Thermal magnetization of the spin-½ Ising antiferromagnet in a tilted field on the kagome lattice at T = 4

The infinite kagome lattice has sites A, B and C in each cell (x,y). The bonds are A–B, A–B(−1,0), A–C, A–C(0,−1), B–C, B–C(1,−1) and their translates, where a bare letter means cell 0. Each site has Pauli matrices X, Y, Z, and H is the sum of ZᵢZⱼ over bonds and −Xᵢ − 2 Zᵢ over sites. Bound ⟨Z₁⟩, where spin 1 is on A, in any equilibrium state at temperature T = 4 that has all of H's symmetries.

Bounds are rounded outwards (lower ones down, upper ones up), unless marked "about". Gaps come from the printed numbers.

In equilibrium no local operator a can lower the free energy, which gives the energy–entropy balance ⟨a†[H,a]⟩/T ≥ ⟨a†a⟩ ln(⟨a†a⟩/⟨aa†⟩). The right side is convex, and so at least its tangent (1 + t)⟨a†a⟩ − c⟨aa†⟩ whenever c ≥ eᵗ.

Number the nearby sites 2 = B, 3 = B(−1,0), 4 = C, 5 = C(0,−1), 6 = A(1,0), 7 = C(1,−1). Then [H, X₁] = 2iY₁Z₂ + 2iY₁Z₃ + 2iY₁Z₄ + 2iY₁Z₅ − 4iY₁ and [H, Z₁] = 2iY₁, and so on. Symmetry, with complex conjugation, reduces the averages needed below to m₁ = ⟨Z₁⟩, m₂ = ⟨X₁⟩, m₃ = ⟨X₁Z₂⟩, m₄ = ⟨Z₁Z₂⟩, m₅ = ⟨Z₁Z₂Z₃⟩, m₆ = ⟨Z₁Z₂Z₄⟩, m₇ = ⟨Z₁Z₂Z₅⟩, m₈ = ⟨Z₂Z₃⟩ and m₉ = ⟨Z₂Z₅⟩. Each inequality is scaled to whole numbers.

For a lower bound:
a = X₂ + iY₂ + Z₂ has ⟨a†a⟩ = 3 − 2m₁ + 2m₂, ⟨aa†⟩ = 3 + 2m₁ − 2m₂ and ⟨a†[H,a]⟩ = −4 + 22m₁ + 8m₃ − 16m₄, and with t = 1/4, c = 9/7 gives −25 + 296m₁ − 142m₂ + 56m₃ − 112m₄ ≥ 0.
a = X₂ + iY₂ − Z₂ has ⟨a†a⟩ = 3 − 2m₁ − 2m₂, ⟨aa†⟩ = 3 + 2m₁ + 2m₂ and ⟨a†[H,a]⟩ = −12 + 26m₁ + 8m₂ − 8m₃ − 16m₄, and with t = −1/4, c = 11/14 gives −81 + 268m₁ + 142m₂ − 56m₃ − 112m₄ ≥ 0.
The positive operator (1 + Z₂Z₄)(1 + Z₁Z₄) gives 1 + 3m₄ ≥ 0.
Added with weights 1, 1, 72, these make −34 + 564m₁ − 8m₄ ≥ 0. As no m exceeds 1 in size, m₁ ≥ 13/282, about 0.046.

For an upper bound:
a = X₂ − iY₂ + Z₁X₂ − iZ₁Y₂ has ⟨a†a⟩ = 4 + 8m₁ + 4m₄, ⟨aa†⟩ = 4 − 4m₄ and ⟨a†[H,a]⟩ = 8 − 8m₁ + 8m₂ + 8m₃ − 24m₄ − 8m₅ − 8m₆ − 8m₇ − 8m₈ − 8m₉, and with t = 1/4, c = 9/7 gives 15 − 84m₁ + 14m₂ + 14m₃ − 113m₄ − 14m₅ − 14m₆ − 14m₇ − 14m₈ − 14m₉ ≥ 0.
a = X₂ − iY₂ − Z₂ has ⟨a†a⟩ = 3 + 2m₁ + 2m₂, ⟨aa†⟩ = 3 − 2m₁ − 2m₂ and ⟨a†[H,a]⟩ = 12 − 6m₁ + 8m₂ − 8m₃ − 16m₄, and with t = 1, c = 11/4 gives 21 − 44m₁ − 30m₂ − 8m₃ − 16m₄ ≥ 0.
a = X₂ − iY₂ − Z₁X₂ + iZ₁Y₂ has ⟨a†a⟩ = 4 − 4m₄, ⟨aa†⟩ = 4 − 8m₁ + 4m₄ and ⟨a†[H,a]⟩ = 24 − 24m₁ + 8m₂ − 40m₄ + 8m₅ + 8m₆ + 8m₇ + 8m₈ + 8m₉, and with t = 3/2, c = 9/2 gives 7 − 21m₁ + m₂ + 9m₄ + m₅ + m₆ + m₇ + m₈ + m₉ ≥ 0.
Added with weights 1, 1, 14, these make 134 − 422m₁ − 2m₂ + 6m₃ − 3m₄ ≥ 0. As no m exceeds 1 in size, m₁ ≤ 145/422, about 0.344.

Imposing this for every a on k connected sites, at 12 equally spaced t up to ±1.375, with stationarity and positive density matrices on k + 1 sites, is a semidefinite program. Gaps are relative to the last interval's midpoint, 0.223.
k | shapes of k sites | unknown averages | m₁ ≥ | m₁ ≤ | gap | time
1 | 1 | 6 | −0.095 | 0.375 | 211% | 0.07 s
2 | 1 | 40 | 0.123 | 0.286 | 73% | 0.2 s
3 | 3 | 255 | 0.180 | 0.265 | 38% | 12 s

At k = 3, the range is [−0.987, 0.818] without the balance inequalities, [0.166, 0.367] with only the negative t, [0.154, 0.268] with only the positive t, and [0.178, 0.269] with four t up to ±1.125. Leaving out stationarity gives [0.171, 0.280]. At other temperatures, with the t spaced to suit, it is [0.092, 0.105] at T = 16, [0.140, 0.179] at T = 8, [0.202, 0.340] at T = 2 and [0.224, 0.369] at T = 1.